Local energies of the spin-(3/2, ½) XXZ chain with a field along z

Each cell n ∈ ℤ has spins aₙ and bₙ of lengths 3/2 and ½ (ħ = 1), and

H = Σₙ [aˣₙbˣₙ + aʸₙbʸₙ + bˣₙaˣₙ₊₁ + bʸₙaʸₙ₊₁ + 0.25 (aᶻₙbᶻₙ + bᶻₙaᶻₙ₊₁) − 0.5 (aᶻₙ + bᶻₙ)].

Bound the ground-state energy per cell, e, by Barta's inequality with Jastrow functions.

Bounds are rounded outwards (lower ones down, upper ones and ⟨H⟩ up), but a fraction's decimal after ≈ is rounded to the nearest. Gaps come from the printed bounds.

Turning every aₙ by π about z leaves no positive off-diagonal element. The ground state is then nonnegative, so for any ψ > 0, e is an average of the local energy Hψ/ψ per cell over configurations, and at least its minimum. For spins of length s and z component m, put ψ = φ Π √binomial(2s, s + m). A step from m to m ± 1 then contributes s ∓ m in place of a square root. A pattern lists the sites in the order a₁, b₁, a₂, … and repeats. Single and double arrows are m = ±½ and ±3/2.

For φ = 1 the local energy is −0.625 on ⇑↑, −3.875 on ⇑↓, −1.375 on ↑↑, −2.125 on ↑↓, −2.875 on ⇓↑ and −3 on ⇑↓↑↓, and a search of all patterns finds nothing lower than −3.875.

For φ = Πₙ u^(bᶻₙ) v^((aᶻₙ)²), lowering aᶻₙ and raising bᶻₙ multiplies φ by u v^(−2aᶻₙ + 1); lowering bᶻₙ and raising aᶻₙ₊₁, by u⁻¹ v^(2aᶻₙ₊₁ + 1) (with the values before the move).

pattern | local energy | at u = 6/7, v = 4/3
⇑↑ | −0.625 | −0.6250
⇑↓ | −0.875 − 3uv⁻² | −2.3214
↑↑ | −0.375 − u⁻¹v² | −2.4491
↑↓ | −0.125 − 2u | −1.8393
↓↑ | −0.125 − 2u⁻¹ | −2.4583
↑↑↓↑ | −0.25 − u⁻¹ − 0.5u⁻¹v² | −2.4537

Each piece of the local energy depends on at most two consecutive spins, so a configuration is a path through overlapping words, and the lowest is a cycle. The table shows a few, including the lowest from a search of them all, the pattern ↓↑, so e ≥ −59/24 ≈ −2.4583.

For φ = Πₙ u^(bᶻₙ) v^((aᶻₙ)²) w^(2 (aᶻₙbᶻₙ + bᶻₙaᶻₙ₊₁)), lowering aᶻₙ and raising bᶻₙ multiplies φ by u v^(−2aᶻₙ + 1) w^(−2bᶻₙ₋₁ + 2aᶻₙ + 2aᶻₙ₊₁ − 1); lowering bᶻₙ and raising aᶻₙ₊₁, by u⁻¹ v^(2aᶻₙ₊₁ + 1) w^(−2aᶻₙ − 2aᶻₙ₊₁ + 2bᶻₙ₊₁ − 1).

pattern | local energy | at u = 17/20, v = 25/24, w = 17/19
⇑↑ | −0.625 | −0.6250
⇑↓ | −0.875 − 3uv⁻²w⁶ | −2.0807
↑↑ | −0.375 − u⁻¹v²w⁻² | −1.9696
↑↓ | −0.125 − 2uw² | −1.4859
↑↑↑↓ | −0.25 − 0.5u⁻¹v²w⁻⁴ − u | −2.09593
↑↑↓↑↑↓ | −5/24 − (2/3)(u⁻¹ + u) − (1/3)u⁻¹v²w⁻² | −2.0908

With words of four spins, the search finds no cycle below the pattern ↑↑↑↓, so e ≥ −2.0960.

A matrix-product state of bond dimension 32 gives e ≤ −1.920. Each row below optimizes one factor for every product of z components of its type, but for the conserved total, whose factor affects only ⟨H⟩ and is tuned for that. Distances count places in the order above. The factors printed above were simplified, so a row of the same type can do better. A gap is the distance to −1.920 as a fraction of |e| ≈ 1.920.

products | factors | e ≥ | gap | some lowest patterns | ⟨H⟩ in ψ | time without ⟨H⟩
one site, degree ≤ 2 | 2 | −2.37501 | 24% | ⇑↓, ↑↑, ↓↑ | −1.557 | 0.01 s
pairs, distance ≤ 1 | 4 | −2.086 | 8.6% | ⇑↓, ↑↑↑↓, ↑↑↓↑↑↓ | −1.809 | 0.01 s
pairs, distance ≤ 2 | 6 | −2.035 | 6.0% | ⇑↓, ⇑↓↓↑, ↑↑↑↓ | −1.832 | 0.03 s
pairs, distance ≤ 3 | 8 | −2.025 | 5.5% | ⇑↓, ⇑↑↓↓⇑↓, ⇑↓⇑↓↓↑ | −1.857 | 0.1 s
pairs, distance ≤ 4 | 10 | −2.015 | 4.9% | ⇑↓, ⇑↓↑↑↑↑↑↓, ↑↑↑↑↑↑↑↓ | not computed | 1 s
degree ≤ 4, distance ≤ 1 | 9 | −2.075 | 8.1% | ⇑↓, ⇑↑↓↓, ⇑↓↓↑ | −1.814 | 0.1 s
degree ≤ 4, distance ≤ 2 | 21 | −1.985 | 3.4% | ⇑↓, ⇑↑⇓↑, ↑↑↑↓ | −1.844 | 1 s

So local energies and that state give −1.985 ≤ e ≤ −1.920. The lower bound comes from the optimized factors of the row “degree ≤ 4, distance ≤ 2”, by a separate certificate that is not printed. For comparison, locally translation-invariant density matrices on six spins give e ≥ −1.951 (0.6 s), a gap of 0.031, which is 2.1 times narrower than the 0.065 of local energies. Altogether, with those density matrices, −1.951 ≤ e ≤ −1.920.